The dipole moment μ_z of HBF⁻ from density matrices under an energy cap

HBF⁻ lies in the yz plane, with z pointing from B to F and H on the +y side. It has B–H = 1.32 Å, B–F = 1.39 Å and ∠HBF = 102°. Ĥ is the Coulomb Hamiltonian of 10 electrons (6 more are frozen) in 8 orbitals: 4a′² 5a′² 1a″² 6a′² 7a′² of Hartree–Fock (RHF) in aug-cc-pVDZ, and the 3 virtual combinations closest to the STO-3G space. Its rounded integrals define a finite-basis problem, not the continuum one. Energies are in mEh, with totals counted from E(RHF) = −124.660 Eh. The Fock levels are 4a′ −541 (77% on F), 5a′ −454 (88% on F), 1a″ −433 (94% on F), 6a′ −293 (46% on H), 7a′ −33 (83% on B), 2a″ 464 (94% on B), 8a′ 766 (71% on B) and 9a′ 849 (66% on B). Percentages are uncertified weights of orbitals on atoms and, below, of vectors in excitations i → a of the RHF determinant (only the largest are listed).

ψ is the lowest of 616 ¹A′ states (in Cs), and A is the dipole moment μ_z, Σqz over all charges q, about the centre of nuclear charge (in D). Operators are projected on these states. Enclose ⟨A⟩ in ψ by semidefinite programs over the 616 elements of the one- and two-electron density matrices, given the electron number N, the spin S and an upper bound U on the energy. Bounds are rounded outwards. Widths are taken from the printed bounds; other table entries, intermediate steps and diagnostics use unrounded values.

The one-electron matrix of A has the rounded eigenvalues −3.19, −2.71, −2.7, 1.85, 3.87, 4.11, 5.41, 6.92, and the frozen electrons add −2.37. Filling the unrounded ones from either end with 5 pairs gives A₋ = −8.2 ≤ A ≤ A₊ = 42. Shell by shell, RHF gives −2.365 (frozen electrons) − 2×1.879 (4a′) − 2×2.159 (5a′) − 2×2.462 (1a″) + 2×4.404 (6a′) + 2×5.551 (7a′) ≈ 4.54. Every state has ⟨O†O⟩ ≥ 0 for O ~ aa (D), a†a† (Q) and a†a (G), and ⟨O†O + OO†⟩ ≥ 0 for aaa (T1). For O ~ a†a that keep its spin and spatial symmetry, the eigenstate ψ also obeys 16 Brillouin equations ⟨[Ĥ, O]⟩ = 0 (B) and, being the lowest, stability, ⟨[O†, [Ĥ, O]]⟩ ≥ 0 (St). So ⟨A⟩ lies between the extremes of A over all density matrices that pass these tests and have ⟨Ĥ⟩ ≤ U; no gap is needed. With U = −38.96, from full CI, verified dual solutions give these intervals, whose widths are in units of 0.130, the distance from RHF's 4.543 to the uncertified true 4.673:
conditions | largest block | seconds | energy ≥ | ⟨A⟩ | width
D and occupations ≤ 2 | 24 | 0.45 | −6170 | [−8.2, 25.9] | 260
DQ | 24 | 0.66 | −111 | [2.7, 8.8] | 47
DQG | 40 | 2.0 | −43.2 | [4.0, 5.3] | 10
DQG + B | 40 | 1.8 | −43.2 | [4.46, 4.93] | 3.6
DQG + T1 | 94 | 8.7 | −40.5 | [4.32, 5.05] | 5.6
DQG + T1 + B | 94 | 8.0 | −40.5 | [4.55, 4.82] | 2.1

B removes 64% of the DQG width. It cannot raise the energy bound, since the relaxed set is closed under orbital rotations. T1 takes the distance from that bound to U from 4.24 to 1.54, for which a square-root law predicts a width of 1.3×√(1.54/4.24) ≈ 0.78; it is 0.73. Keeping occupations between 0 and 2, DQG + B gives [4.37, 4.96] without D, [4.30, 5.24] without Q and [3.9, 7.9] without G.

On states of this N and S, with the squares O†O sorted by O's spin, the DQG certificates read, with rounded multipliers, A − 4.0 ⪰ 0.0719(U − Ĥ) + squares, whose mean in ψ includes 59% from singlet G, 22% from triplet G and 9.4% from singlet Q; and 5.3 − A ⪰ 0.0717(U − Ĥ) + squares, whose mean in ψ includes 63% from singlet G, 18% from triplet G and 9.4% from singlet Q. DQG's extreme one-electron density matrices (uncertified) differ most in:
element | of A | at the minimum | in ψ | at the maximum
7a′–8a′ | 1.34 | −0.065 | −0.004 | 0.051
1a″–2a″ | 1.25 | 0.002 | 0.041 | 0.094
6a′–9a′ | 1.57 | −0.055 | −0.009 | 0.032
6a′–8a′ | 0.92 | −0.027 | 0.003 | 0.026
The minimum has |⟨[Ĥ, O]⟩| = 90 for the rotation of 6a′ into 9a′, and a violated doublet T1 condition, led by a(6a′) a(2a″) a(9a′). The maximum has |⟨[Ĥ, O]⟩| = 86 for the rotation of 6a′ into 9a′, and a violated doublet T1 condition, led by a(7a′) a(8a′) a(2a″).

Looser caps give these intervals, beside the extremes over genuine states under the same cap:
cap U | all ¹A′ states (uncertified) | DQG | DQG + B | DQG + B + St
none | – | [−8.2, 42.0] | [−6.0, 42.0] | [−1.6, 21.9]
0 (RHF) | [2.8, 6.5] | [2.7, 6.7] | [3.8, 5.6] | [3.8, 5.6]
−37.4 (CISD) | [4.31, 5.04] | [3.9, 5.4] | [4.42, 4.97] | [4.42, 4.97]
−38.96 (full CI) | [4.644, 4.702] | [4.0, 5.3] | [4.46, 4.93] | [4.46, 4.93]

Under the RHF and CISD caps, DQG + B gives a narrower interval than perfect knowledge of which density matrices belong to states would. With no cap, B and St leave 47% of DQG's interval, and B alone 96%. ⟨A⟩ is positive, as DQ is the first to prove.